Building the Kantorovich potential of four electrons on 9 sites of a square lattice

A finite lattice model has four electrons, at most one per site. The sites are A (0,0), B (1,0), C (2,0), D (0,1), E (1,1), F (2,1), G (0,2), H (1,2), J (2,2):

  A B C
  D E F
  G H J

The softened Coulomb pair energy 200/√(r² + 1) is rounded to w = 141, 115, 89, 82, 67 at squared distances r² = 1, 2, 4, 5, 8. The mean occupations are ρ = A 0.1, B 0.3, C 0.3, D 0.2, E 0.5, F 0.9, G 0.3, H 0.9, J 0.5. A plan is a mixture of configurations (lists of occupied sites) with these means, and V is the least mean repulsion of any plan. No quantum state with these occupations has less.

The pair energies are
    B   C   D   E   F   G   H   J
A 141  89 141 115  82  89  82  67
B     141 115 141 115  82  89  82
C          82 115 141  67  82  89
D             141  89 141 115  82
E                 141 115 141 115
F                      82 115 141
G                         141  89
H                             141

Given any potential u on the sites, call a configuration's repulsion minus its sum of u its net energy. If c is the lowest of the 126 net energies, averaging gives V ≥ c + Σ u_i ρ_i. Start from the Fermi–Amaldi potential, 3/4 of Σ_{j≠i} w_ij ρ_j, rounded: u = A 272, B 299, C 293, D 308, E 347, F 279, G 288, H 277, J 309. The lowest is ACGJ, with c = 490 − 272 − 293 − 288 − 309 = −672, so V ≥ −672 + 1181.2 = 509.2.

If every lowest configuration has at most k electrons in a set S, but ρ(S) > k, raising u on S by δ gains δ(ρ(S) − k), until a fuller configuration ties. Each step scans many sets for an S with a large gain. It lists the configurations that are lowest, then one that ties with them soonest and its present net energy. A site written twice counts double, and is raised by 2δ.
1. S = FHJ has ρ = 2.3 but gets 1 from ACGJ. ACHJ has 2 there, at 550 − 272 − 293 − 277 − 309 = −601, so δ = 71. Now u = (272, 299, 293, 308, 347, 350, 288, 348, 380), c = −743, V ≥ 601.5.
2. S = BCEFH has ρ = 2.9 but gets at most 2 from ACGJ, ACHJ. BCHJ has 3 there, at 624 − 299 − 293 − 348 − 380 = −696, so δ = 47. Now u = (272, 346, 340, 308, 394, 397, 288, 395, 380), c = −837, V ≥ 643.8.
3. S = ADEFGH has ρ = 2.9 but gets at most 2 from ACHJ, BCHJ. AFHJ has 3 there, at 628 − 272 − 397 − 395 − 380 = −816, so δ = 21. Now u = (293, 346, 340, 329, 415, 418, 309, 416, 380), c = −879, V ≥ 662.7.
4. S = EFG has ρ = 1.7 but gets at most 1 from ACHJ, AFHJ, CDFH. AEFH has 2 there, at 676 − 293 − 415 − 418 − 416 = −866, so δ = 13. Now u = (293, 346, 340, 329, 428, 431, 322, 416, 380), c = −892, V ≥ 671.8.
5. S = DEGHJ has ρ = 2.4 but gets 2 from AEFH, AFHJ, CDFH. CEHJ has 3 there, at 683 − 340 − 428 − 416 − 380 = −881, so δ = 11. Now u = (293, 346, 340, 340, 439, 431, 333, 427, 391), c = −914, V ≥ 676.2.
6. S = DEFGHJ has ρ = 3.3 but gets 3 from AEFH, AFHJ, CDFH, CEHJ. EFGJ has 4 there, at 683 − 439 − 431 − 333 − 391 = −911, so δ = 3. Now u = (293, 346, 340, 343, 442, 434, 336, 430, 394), c = −923, V ≥ 677.1.
7. S = BDEFHJ has ρ = 3.3 but gets 3 from AEFH, AFHJ, CDFH, CEHJ, EFGJ. BFHJ has 4 there, at 683 − 346 − 434 − 430 − 394 = −921, so δ = 2. Now u = (293, 348, 340, 345, 444, 436, 336, 432, 396), c = −929, V ≥ 677.7.
8. S = GH has ρ = 1.2 but gets 1 from AEFH, AFHJ, BFHJ, CDFH, CEHJ, EFGJ. BFGH has 2 there, at 624 − 348 − 436 − 336 − 432 = −928, so δ = 1. Now u = (293, 348, 340, 345, 444, 436, 337, 433, 396), c = −930, V ≥ 677.9.
9. S = CEFFGHHJ has ρ = 5.2 but gets 5 from AEFH, AFHJ, BFGH, BFHJ, CDFH, CEHJ, EFGJ. CEFH has 6 there, at 735 − 340 − 444 − 436 − 433 = −918, so δ = 12. Now u = (293, 348, 352, 345, 456, 460, 349, 457, 408), c = −990, V ≥ 680.3.
10. S = DEFGHHJ has ρ = 4.2 but gets 4 from AEFH, AFHJ, BFGH, BFHJ, CDFH, CEFH, CEHJ, CFGH, EFGJ. DFHJ has 5 there, at 683 − 345 − 460 − 457 − 408 = −987, so δ = 3. Now u = (293, 348, 352, 348, 459, 463, 352, 463, 411), c = −1002, V ≥ 680.9.

The lowest configurations can now be mixed into ρ, and such a plan attains the bound:
probability | configuration | repulsion | sum of u
0.3 | BFHJ | 115 + 89 + 82 + 115 + 141 + 141 = 683 | 1685
0.2 | CDFH | 82 + 141 + 82 + 89 + 115 + 115 = 624 | 1626
0.2 | EFGH | 141 + 115 + 141 + 82 + 115 + 141 = 735 | 1737
0.1 | AEFH | 115 + 82 + 82 + 141 + 141 + 115 = 676 | 1678
0.1 | CEHJ | 115 + 82 + 89 + 141 + 115 + 141 = 683 | 1685
0.1 | EFGJ | 141 + 115 + 115 + 82 + 141 + 89 = 683 | 1685
Hence V = 0.3·683 + 0.2·624 + 0.2·735 + 0.1·676 + 0.1·683 + 0.1·683 = 680.9, which is 106.6 below the mean field, Σ_{i<j} w_ij ρ_i ρ_j = 787.5. Relative to that 106.6, the gap was 161% initially, 35% after step 2, 4.4% after step 5, 2.8% after step 8 and 0.56% after step 9.

Since c doesn't depend on ρ, the same u is a tangent bound for every other density:
charge moved | tangent bound | exact | an optimal plan
0.2 from H to B | 680.9 − 0.2·115 = 657.9 | 663.8 | 0.2 BEFH + 0.2 BFHJ + 0.2 CDFH + 0.1 AEFH + 0.1 BFGJ + 0.1 CEGJ + 0.1 EFGJ
0.3 from C to E | 680.9 + 0.3·107 = 713 | 718.2 | 0.2 BFHJ + 0.2 DEFH + 0.2 EFGH + 0.1 AEFH + 0.1 BEHJ + 0.1 EFGJ + 0.1 EFHJ
0.3 from H to A | 680.9 − 0.3·170 = 629.9 | 639.2 | 0.3 AEFH + 0.2 BFGJ + 0.2 CDFH + 0.1 AEFJ + 0.1 BFHJ + 0.1 CEGJ
0.4 from F to E | 680.9 − 0.4·4 = 679.3 | 689.3 | 0.2 BEHJ + 0.2 CEHJ + 0.2 DEFH + 0.1 AEFH + 0.1 BFGH + 0.1 CEGJ + 0.1 EFGH